Exact dimer ground states of a spin-(5/2, 5/2, ½, ½) chain with two dimers per cell

Each cell n ∈ ℤ has spins aₙ, bₙ, cₙ and dₙ of lengths 5/2, 5/2, ½ and ½ (ħ = 1), in that order. With Tₙ = aₙ + bₙ and Uₙ = cₙ + dₙ,

H = D + λV, D = Σₙ [0.5 Tₙ² + 0.5 Uₙ²], V = Σₙ [dₙ·Tₙ₊₁ + dₙ·Tₙ + aₙ·Uₙ].

Singlets on these dimers have energy 0. Bracket the range −λ₋ ≤ λ ≤ λ₊ in which no state is lower.

Bounds are rounded outwards (lower ones down, upper ones up), but values after ≈ are rounded to the nearest. Percentages come from the printed bounds.

If C is a spin, or a sum of spins, outside a dimer of total spin T, and has length at most ℓ, then −r T²/2 ≤ C·T ≤ ℓ T²/2, with r = 1 for ℓ = ½ and ℓ + 1 otherwise, the triplet being the worst case. H ≥ 0 as long as each dimer's term in D pays for its terms in λV.

For λ > 0, the terms of V, grouped by dimer, obey (dₙ₋₁ + dₙ)·Tₙ ≥ −2 Tₙ²/2 and aₙ·Uₙ ≥ −(7/2) Uₙ²/2, so λ₊ ≥ 2/7. H is also the sum of the translates of

0.5 T₂² + 0.5 U₂² + λ[d₁·T₂ + d₂·T₂ + a₂·U₂],

which on d₁…d₂ first turns negative at |λ| = 0.4081 for total spin ½, 0.4717 for 3/2, 1.1176 for 5/2 and 1.6143 for 7/2 (and no sooner for any other), so λ₊ ≥ 0.408.

Any state with ⟨λV⟩ < 0 wins once |λ| > ⟨D⟩/|⟨V⟩|. Trial states that gained little or nothing are left out. As a product state that repeats every two cells, couple b₁ + d₁ (spin 3) with a₁ to total spin ½, pointing up, so that ⟨a₁·b₁⟩ = −25/3, ⟨a₁·d₁⟩ = −5/3, ⟨bᶻ₁⟩ = 10/9, ⟨dᶻ₁⟩ = 2/9 and ⟨aᶻ₁⟩ = −5/6; likewise b₂ + d₂ with a₂, pointing down; point c₁ up and c₂ down. Per cell this has ⟨D⟩ = 23/18 and ⟨V⟩ = −415/162, so λ₊ ≤ 207/415 ≈ 0.4988. The best state of a finite run, with singlets elsewhere, gives λ₊ ≤ 0.4581 on a₁…d₁ (total spin 1) and 0.4485 on c₁…d₂ (1). Matrix-product states of bond dimension χ give λ₊ ≤ 1.4383/3.2829 ≤ 0.4382 (χ = 8), 1.2126/2.8394 ≤ 0.4271 (χ = 16) and 1.2128/2.8516 ≤ 0.4254 (χ = 32). Sharing each term among its copies in a cluster, equally or optimally, gives these lower bounds on λ₊:

best cluster tried of each length | equal shares | optimized | short of 0.4254 by | time
d₁…d₂ | 0.408 | 0.408 | 4.1% | 0.03 s
d₁…a₃ | 0.408 | 0.408 | 4.1% | 0.07 s
d₁…b₃ | 0.335 | 0.411 | 3.4% | 2 s

So 0.411 ≤ λ₊ ≤ 0.4254. The lower bound comes from the row d₁…b₃, and the upper from the state with χ = 32, by separate certificates that are not printed.

For λ < 0, the terms of −V, grouped by dimer, obey −(dₙ₋₁ + dₙ)·Tₙ ≥ −Tₙ²/2 and −aₙ·Uₙ ≥ −(5/2) Uₙ²/2, so λ₋ ≥ 2/5. H is also the sum of the translates of

0.5 T₂² + 0.5 U₂² + λ[d₁·T₂ + d₂·T₂ + a₂·U₂],

which on d₁…d₂ first turns negative at |λ| = 0.6720 for total spin ½, 0.5785 for 3/2, 0.7765 for 5/2 and 1.0690 for 7/2 (and no sooner for any other), so λ₋ ≥ 0.578.

As a product state that repeats every cell, couple a₁ + c₁ (spin 3) with b₁ to total spin ½, pointing up, so that ⟨a₁·b₁⟩ = −25/3, ⟨b₁·c₁⟩ = −5/3, ⟨aᶻ₁⟩ = 10/9, ⟨cᶻ₁⟩ = 2/9 and ⟨bᶻ₁⟩ = −5/6; point d₁ up. Per cell this has ⟨D⟩ = 23/18 and ⟨V⟩ = 25/12, so λ₋ ≤ 46/75 ≈ 0.6133. Finite runs give λ₋ ≤ 0.6081 on c₁…d₂ (total spin 1). Matrix-product states give λ₋ ≤ 1.3419/2.3056 ≤ 0.5821 (χ = 8) and 1.3354/2.3007 ≤ 0.5805 (χ = 16). Clusters give these lower bounds on λ₋:

best cluster tried of each length | equal shares | optimized | short of 0.5805 by | time
d₁…d₂ | 0.5785 | 0.5785 | 0.34% | 0.03 s
d₁…a₃ | 0.5785 | 0.5785 | 0.34% | 0.08 s
d₁…b₃ | 0.491 | 0.5785 | 0.34% | 1 s

So 0.5785 ≤ λ₋ ≤ 0.5805. The lower bound comes from the row d₁…d₂, and the upper from the state with χ = 16, by separate certificates that are not printed.